Width of the third band of the optical superlattice 1.5 cos 2x + 0.8 cos 4x − cos 6x + 2 cos 8x

An atom on the infinite line has H = −d²/dx² + V with V = 1.5 cos 2x + 0.8 cos 4x − cos 6x + 2 cos 8x, of period π, in recoil units. Bound the width of band 3, counting the lowest as 1.

Bounds are rounded outwards (lower ones down, upper ones up). Percentages, and bounds on the width for this V, come from the printed numbers.

V is even, so by Floquet theory gap n lies between the levels aₙ and bₙ that grow out of cos nx and sin nx. Band 3 runs from max(a₂, b₂) to min(a₃, b₃), and bounding all four as below shows that these are a₂ and a₃. Subdividing the period proves V ≥ v = −3.86, against −5.3 from the amplitudes alone.

a₂ is the second level among 1, cos 2x, cos 4x, …, where
V × 1 = 1.5 cos 2x + 0.8 cos 4x − cos 6x + 2 cos 8x
V cos 2x = 0.75 + 0.4 cos 2x + 0.25 cos 4x + 1.4 cos 6x − 0.5 cos 8x + cos 10x
V cos 4x = 0.4 + 0.25 cos 2x + cos 4x + 0.75 cos 6x + 0.4 cos 8x − 0.5 cos 10x + cos 12x
Twice the mean of f(H − E)g, for f and g up to cos 4x, is the matrix

  [−2E, 1.5, 0.8]
  [1.5, 4.4 − E, 0.25]
  [0.8, 0.25, 17 − E]

At E = 4.632 its pivots in Gaussian elimination (exact in sign) are −9.26, 0.0109 and −0.808. As two are negative, min–max gives a₂ < 4.632. On the omitted waves H − E ≥ q² + v − E, where q ≥ 6 is the wave number. So the Schur complement is at least the matrix minus Σ uuᵀ/(q² + v − E), with u each wave's column of couplings. For the lower bound take E = 4.569:

omitted | u | denominator
cos 6x | (−1, 1.4, 0.75) | 36 − 3.86 − 4.569 = 27.571
cos 8x | (2, −0.5, 0.4) | 64 − 3.86 − 4.569 = 55.571
cos 10x | (0, 1, −0.5) | 100 − 3.86 − 4.569 = 91.571
cos 12x | (0, 0, 1) | 144 − 3.86 − 4.569 = 135.571

The entries that change are
(1, 1): −9.138 − 1/27.571 − 4/55.571 ≈ −9.246250
(1, 2): 1.5 + 1.4/27.571 + 1/55.571 ≈ 1.568773
(1, 3): 0.8 + 0.75/27.571 − 0.8/55.571 ≈ 0.812806
(2, 2): −0.169 − 1.96/27.571 − 0.25/55.571 − 1/91.571 ≈ −0.255508
(2, 3): 0.25 − 1.05/27.571 + 0.2/55.571 + 0.5/91.571 ≈ 0.220976
(3, 3): 12.431 − 0.5625/27.571 − 0.16/55.571 − 0.25/91.571 − 1/135.571 ≈ 12.397613

The pivots become −9.25, 0.0107 and 0.386. As only one is negative, a₂ ≥ 4.569.

a₃ is the second level among cos x, cos 3x, cos 5x, …, where
V cos x = 0.75 cos x + 1.15 cos 3x − 0.1 cos 5x + 0.5 cos 7x + cos 9x
V cos 3x = 1.15 cos x − 0.5 cos 3x + 1.75 cos 5x + 0.4 cos 7x − 0.5 cos 9x + cos 11x
V cos 5x = −0.1 cos x + 1.75 cos 3x + 0.75 cos 7x + 0.4 cos 9x − 0.5 cos 11x + cos 13x
Up to cos 5x the matrix is

  [1.75 − E, 1.15, −0.1]
  [1.15, 8.5 − E, 1.75]
  [−0.1, 1.75, 25 − E]

At E = 8.514 its pivots are −6.76, 0.182 and −0.0577. As two are negative, a₃ < 8.514. For the lower bound take E = 8.497:

omitted | u | denominator
cos 7x | (0.5, 0.4, 0.75) | 49 − 3.86 − 8.497 = 36.643
cos 9x | (1, −0.5, 0.4) | 81 − 3.86 − 8.497 = 68.643
cos 11x | (0, 1, −0.5) | 121 − 3.86 − 8.497 = 108.643
cos 13x | (0, 0, 1) | 169 − 3.86 − 8.497 = 156.643

The entries that change are
(1, 1): −6.747 − 0.25/36.643 − 1/68.643 ≈ −6.768391
(1, 2): 1.15 − 0.2/36.643 + 0.5/68.643 ≈ 1.151826
(1, 3): −0.1 − 0.375/36.643 − 0.4/68.643 ≈ −0.116061
(2, 2): 0.003 − 0.16/36.643 − 0.25/68.643 − 1/108.643 ≈ −0.014213
(2, 3): 1.75 − 0.3/36.643 + 0.2/68.643 + 0.5/108.643 ≈ 1.749329
(3, 3): 16.503 − 0.5625/36.643 − 0.16/68.643 − 0.25/108.643 − 1/156.643 ≈ 16.476633

The pivots become −6.77, 0.182 and 0.0242. As only one is negative, a₃ ≥ 8.497.

So 3.865 ≤ a₃ − a₂ ≤ 3.945. With other numbers of waves in each sector:

waves | a₂ | a₃ | uncertainty/width | time
2 | [4.560, 4.643] | [8.44, 8.70] | 8.7% | 2 ms
3 | [4.569, 4.632] | [8.497, 8.514] | 2.0% | 2 ms
4 | [4.575, 4.587] | [8.497, 8.510] | 0.64% | 2 ms
5 | [4.575, 4.586] | [8.4977, 8.5076] | 0.53% | 2 ms
6 | [4.576026, 4.576040] | [8.498034, 8.498104] | 0.0021% | 2 ms
7 | [4.576026, 4.576038] | [8.4980359, 8.4980378] | 0.00035% | 2 ms

The width therefore lies in [3.9219979, 3.9220118], about 78% of the free value 9 − 4.

A band's Wannier function is centred on x = 0 if its two edges have the same parity, and on π/2 otherwise (Kohn, Zak). Certified with up to 24 waves, and rounded outwards:

band | bottom | top | centre
1 | a₀ ≥ −0.33 | b₁ ≤ 0.15 | π/2
2 | a₁ ≥ 1.53 | b₂ ≤ 3.44 | π/2
3 | a₂ ≥ 4.57 | a₃ ≤ 8.50 | 0
4 | b₃ ≥ 9.49 | b₄ ≤ 15.11 | 0
5 | a₄ ≥ 16.98 | b₅ ≤ 25.01 | π/2

Changing one amplitude:

amplitude of cos 8x | width of band 3
−2 | [4.08, 4.09]
0 | [4.02, 4.03]
1 | [3.98, 3.99]
2 | [3.92, 3.93]
4 | [3.76, 3.77]
6 | [3.57, 3.58]